Frustrating spins 1/2 on a 9-site fragment of the simple cubic lattice

All 9 sites have spin s = 1/2. H = Σ J Sᵢ·Sⱼ over 10 bonds:
J = 2 on 1–2, 2–3, 2–5, 4–5, 4–7, 5–6, 8–9
J = −1 on 5–8, 6–9
J = x on 7–8
As x rises from 0, bound the first point x* at which the ground state's total spin changes.

Bounds are rounded outwards (lower ones down, upper ones up), and the intercepts and slopes of the states' lines are rounded up.

Write H = A + xB. For x ≤ 0, Lieb–Mattis applies to the sublattices {1,3,5,7,8} and {2,4,6,9}, of spins 5×1/2 = 5/2 and 4×1/2 = 2, so S = 1/2. Let E be the lowest energy with S = 1/2, and F that of the other 4 sectors. Certified diagonalization (<0.1 s) gives, at x = 0:
S | multiplets | energy ≥ | slope ⟨B⟩ ≤
1/2 | 42 | −7.074 | 0.061
3/2 | 48 | −5.924 | 0.103
5/2 | 27 | −4.097 | 0.219
7/2 | 8 | −1.449 | 0.250
The one sector left out has energy ≥ 2.999.

Split B into solvable pieces:
  S₇·S₈ ≥ −(1/2)×(1/2 + 1) = −0.75
So B ≥ −0.75. By Weyl, F ≥ −5.924 − 0.75x while E's state at x = 0 gives E ≤ −7.073 + 0.061x, so x* ≥ 1.149/0.811 ≥ 1.41.

E and F are concave, so they lie above their chords and below their states' lines ⟨A⟩ + x⟨B⟩. The spin holds while one of E's lines is under F's chords, and has changed once one of F's lines is under E's chords.
x = 2: E ≥ −7.165 with line −6.805 − 0.179x, and F ≥ −6.221 (S = 3/2) with line −5.177 − 0.521x.
  [0, 2] is safe: at worst, where two of E's lines meet at 0.268/0.24, −7.004 < −6.090.

So S = 1/2 for every x up to 2, and x* is larger, if it exists. Classical spins start to cant near 0.600. Further diagonalization finds a ground state with S = 1/2 at x = 3, 5 and 10.